Four strictly correlated electrons in a power-law cloud with a Gaussian core

In continuous three-dimensional space, four electrons have a density ρ that is the sum of a part ∝ exp(−r²), holding 1, and a part ∝ (1 + r²/100)⁻⁵, holding 3. Pairs at distance d repel with w = 1/d. V is the least mean repulsion of any plan, a joint distribution of the 4 positions with density ρ.

Bounds on V are rounded outwards (lower ones down, upper ones up), and percentages come from the printed numbers. Each ⟨1/r⟩_k is rounded up.

A simple plan puts electron k in the k-th concentric shell of unit charge, in a random direction. By Newton's theorem it sees the inner ones as central charges, so V ≤ Σ(k − 1)⟨1/r⟩_k ≤ 1·0.317 + 2·0.166 + 3·0.0984 ≤ 0.945.

Upper bounds. The mean number N(r) within r is 1, 2, … at r = 1.81, 4.84, 7.61. Cut ρ into 1600 thin shells of equal weight, deal them into 400 equally likely configurations, optimize each one's angles and rotate it at random. Placing electrons at N(r) = t, 1 + t, 2 + t, … for 0 < t < 1 gives V ≤ 0.79462, the zigzag t, 2 − t, 2 + t, 4 − t gives 0.76740, and annealing the deal gives 0.76576 (2 s).

Lower bounds. Suppose w ≥ g = u(r) + u(r′) + Σ_{l≤L} K_l(r, r′) P_l(cos θ) at all radii and mutual angles θ, where each kernel K_l is positive semidefinite. Summed over all pairs and self-pairs, its term is a sum of squared multipole moments, which average at least those of ρ (zero for l > 0). So V ≥ 3∫ρu + ½∬ρρK₀ − ½Σ∫ρK_l(r, r). A semidefinite program finds g in 18 radial splines, and interval arithmetic checks it everywhere, lowering it slightly where needed. Gaps to the best plan are relative to its repulsion:
L | unknowns | V ≥ | gap | time | g at r = r′ = 4.8
0 | 171 | 0.69361 | 9.4% | 5 s | 0.104
1 | 342 | 0.76534 | 0.055% | 7 s | 0.141 + 0.042 cos θ
2 | 513 | 0.76535 | 0.054% | 7 s | 0.141 + 0.042 cos θ
3 | 684 | no gain | 0.054% | 8 s | 0.141 + 0.042 cos θ
Terms of g under 0.0005 in size are left out.

So 0.76535 ≤ V ≤ 0.76576. What follows is uncertified.

The bound's derivative approximates the Kantorovich potential v = δV/δρ; a trap −v would balance the repulsion. The last three columns are averages over the best plan, for an electron at r and for the count within r:
r | N(r) | ρ | v − v(13) | r² × outward force | distance to nearest neighbour | count's variance
0.7 | 0.20 | 0.11 | 0.511 | 0.02 | 4.9 | 0.16
1.2 | 0.62 | 0.046 | 0.488 | 0.08 | 4.3 | 0.24
1.8 | 1.00 | 0.010 | 0.447 | 0.26 | 3.6 | 0.005
3.2 | 1.40 | 0.0024 | 0.342 | 0.72 | 4.2 | 0.24
4.3 | 1.79 | 0.0017 | 0.271 | 1.08 | 4.9 | 0.20
5.3 | 2.19 | 0.0011 | 0.216 | 1.39 | 5.6 | 0.19
6.4 | 2.61 | 0.00070 | 0.166 | 1.70 | 6.5 | 0.25
7.6 | 3.00 | 0.00040 | 0.121 | 1.96 | 7.4 | 0.30
9.3 | 3.40 | 0.00017 | 0.0718 | 2.20 | 9.1 | 0.24
13 | 3.82 | 2.8×10⁻⁵ | 0 | 2.48 | 12 | 0.15

How closely the rounded series for g follow w at r = r′ = 4.8:
θ | w | L = 1 | L = 2
15° | 0.798 | 0.182 | 0.182
30° | 0.402 | 0.177 | 0.177
45° | 0.272 | 0.171 | 0.171
60° | 0.208 | 0.162 | 0.162
75° | 0.171 | 0.152 | 0.152
90° | 0.147 | 0.141 | 0.141
105° | 0.131 | 0.130 | 0.130
120° | 0.120 | 0.120 | 0.120
150° | 0.108 | 0.105 | 0.105
180° | 0.104 | 0.099 | 0.099

Each program's dual is a relaxed pair distribution. In any plan 4 + 2⟨Σ_{i<j} P_l(cos θ)⟩ is a mean square, but these distributions need to keep it nonnegative only for l ≤ L:
l | L = 1 | L = 2 | plan
1 | 0.6 | 0.6 | 0.5
2 | 4 | 4 | 4
3 | 5 | 5 | 5
4 | 5 | 5 | 5
5 | 4 | 3 | 2.9
6 | 7 | 6 | 5

Some of the plan's configurations, as radii and angles from the outermost, with their repulsion before rounding:
8.1 at 0°, 5.3 at 124°, 5.0 at 121°, 0.54 at 9°: repulsion 0.787
10 at 0°, 5.5 at 130°, 4.1 at 116°, 0.83 at 27°: repulsion 0.769
17 at 0°, 4.4 at 123°, 4.1 at 119°, 1.1 at 5°: repulsion 0.709
16 at 0°, 5.5 at 146°, 3.0 at 101°, 1.3 at 46°: repulsion 0.724
8.9 at 0°, 8.3 at 169°, 2.1 at 94°, 1.6 at 83°: repulsion 0.781